Order of two Bloch levels at Γ in a rectangular lattice with plane group p2gg

A particle in the infinite continuum has H = −∇² + V, with

V = 2 C₁ − C₂
C₁ = cos x cos y
C₂ = sin 2x sin y

The coordinates are the phases bᵢ·r of the cell's reciprocal basis, so ∇² = ∂x² + 1.5∂y², with energies in units of ħ²b₁²/2m. Reciprocal vectors G = (h, j) have integer entries, and |G|² = h² + 1.5j².

At Bloch vector k = (0, 0), sector A is even under (x, y) → (−x + π, y + π), and odd under (−x, −y). Sector B is odd under (−x + π, y + π) and (x + π, −y + π). Bound their lowest levels, E_A and E_B, and Δ = E_B − E_A.

Bounds are rounded outwards (lower ones down, upper ones up). Percentages, and bounds on Δ for this V, come from the printed numbers.

Term by term V ≥ −(2×1 + 1×1) = −3, and subdividing the cell proves V ≥ v = −2.01.

Sector A has symmetrized waves of kinetic energy 1, 2.5, 5.5, …, of which nine are needed.

function | kinetic energy t | mean square
f₁ = sin x | 1 | 1/2
f₂ = cos x sin y | 2.5 | 1/4
f₃ = sin 2x cos y | 5.5 | 1/4
f₄ = sin 2y | 6 | 1/2
f₅ = sin x cos 2y | 7 | 1/4
f₆ = sin 3x | 9 | 1/2
f₇ = cos 3x sin y | 10.5 | 1/4
f₈ = sin 3x cos 2y | 15 | 1/4
f₉ = cos 4x sin 2y | 22 | 1/4

C₁f₁ = (1/2) f₃
C₂f₁ = (1/2) f₂ − (1/2) f₇
Vf₁ = −0.5 f₂ + f₃ + 0.5 f₇
C₁f₃ = (1/4) f₁ + (1/4) f₅ + (1/4) f₆ + (1/4) f₈
C₂f₃ = (1/4) f₄ − (1/4) f₉
Vf₃ = 0.5 f₁ − 0.25 f₄ + 0.5 f₅ + 0.5 f₆ + 0.5 f₈ + 0.25 f₉

So f₁ has energy θ = 1, and squared couplings (after normalization) w₂ = 0.5²/2 = 0.125, w₃ = 1²/2 = 0.5 and w₇ = 0.5²/2 = 0.125. Orthogonal to f₁ and f₃, H ≥ t + v ≥ 2.5 − 2.01 = 0.49. So E = 0.282 is a lower bound if the Schur complement of H − E on f₁ and f₃ is nonnegative. Each other function lowers that by at most the product of its couplings over t + v − E, which leaves 1/2 × [[a, b], [b, c]], with
a = 0.718 − 0.125/0.208 − 0.125/8.208 ≥ 0.1018
c = 2.609 − 0.0625/3.708 − 0.125/4.708 − 0.25/6.708 − 0.125/12.708 − 0.03125/19.708 ≥ 2.5169
b = 0.5
As a > 0 and ac ≥ b², E_A ≥ 0.282. From above, f₁ + u f₃ has energy (1 + u + 2.75 u²)/(1 + 0.5 u²), and u = −0.22 gives E_A ≤ 0.892.

Sector B starts at t = 1, 1.5, 2.5, …, of which seven are needed.

function | t | mean square
g₁ = cos x | 1 | 1/2
g₂ = cos y | 1.5 | 1/2
g₃ = sin x sin y | 2.5 | 1/4
g₄ = cos 2x cos y | 5.5 | 1/4
g₅ = cos x cos 2y | 7 | 1/4
g₆ = sin 2x sin 2y | 10 | 1/4
g₇ = sin 3x sin y | 10.5 | 1/4

C₁g₁ = (1/2) g₂ + (1/2) g₄
C₂g₁ = (1/2) g₃ + (1/2) g₇
Vg₁ = g₂ − 0.5 g₃ + g₄ − 0.5 g₇
C₁g₂ = (1/2) g₁ + (1/2) g₅
C₂g₂ = (1/2) g₆
Vg₂ = g₁ + g₅ − 0.5 g₆

Here θ = 1, and w₂ = 1² = 1, w₃ = 0.5²/2 = 0.125, w₄ = 1²/2 = 0.5 and w₇ = 0.5²/2 = 0.125. Keeping g₁ and g₂, with E = −0.07 below 2.5 − 2.01:
a = 1.07 − 0.125/0.56 − 0.5/3.56 − 0.125/8.56 ≥ 0.691
c = 1.57 − 0.5/5.06 − 0.125/8.06 ≥ 1.455
b = 1
As a > 0 and ac ≥ b², E_B ≥ −0.07. From above, g₁ + u g₂ has energy (1 + 2 u + 1.5 u²)/(1 + u²), and u = −0.78 gives E_B ≤ 0.22.

So far −0.962 ≤ Δ ≤ −0.062, which already puts B lower. Now let P project on a sector's n functions of least kinetic energy, listed above or not. Ritz's upper bound ignores the rest. Schur's lower bound keeps the couplings to them, but lowers V to −2.01 among them. Aronszajn's lowers W = V + 2.01 ≥ 0 to WP(PWP)⁻¹PW, and also bounds the second level, which Temple's inequality needs.

sector | n | Ritz (upper) | Schur | Aronszajn | Temple | (upper − best lower)/splitting | time
A | 1 | 1.00 | 0.26 | 0.33 | −40.81 | 94% | 3 ms
A | 3 | 0.819 | 0.782 | 0.786 | 0.682 | 4.6% | 3 ms
A | 7 | 0.806 | 0.790 | 0.791 | 0.732 | 2.1% | 3 ms
A | 17 | 0.7937006 | 0.7936937 | 0.7936938 | 0.7935884 | 0.00096% | 3 ms
B | 1 | 1.00 | −1.06 | −0.63 | no bound | 229% | 3 ms
B | 3 | 0.19 | 0.04 | 0.06 | −0.17 | 18% | 3 ms
B | 7 | 0.0909 | 0.0809 | 0.0813 | 0.0461 | 1.4% | 3 ms
B | 17 | 0.0827701 | 0.0827645 | 0.0827646 | 0.0826910 | 0.00077% | 4 ms

Hence −0.7109360 ≤ Δ ≤ −0.7109237, and B is lower. Among all the levels at this k (uncertified), E_A is band 3 and E_B is band 2.

First-order perturbation theory gives Δ = 0, missing the splitting. Second order gives 1 − 0.125/1.5 − 0.5/4.5 − 0.125/9.5 ≈ 0.7924 for A, which is provably too low, by about 0.18% of |Δ|. For B it gives 1 − 1/0.5 − 0.125/1.5 − 0.5/4.5 − 0.125/9.5 ≈ −1.2076, which is provably too low, by about 182% of |Δ|.

By Hellmann–Feynman, ⟨C⟩ is a level's slope in that term's amplitude. Every term has mean 0 in f₁ and g₁. The means in the converged states are uncertified, and the last column is proved.

term | mean in state A | in state B | Δ without the term
C₁ | −0.11 | −0.56 | [−0.000001, 0.000001]
C₂ | 0.18 | 0.09 | [−0.764, −0.763]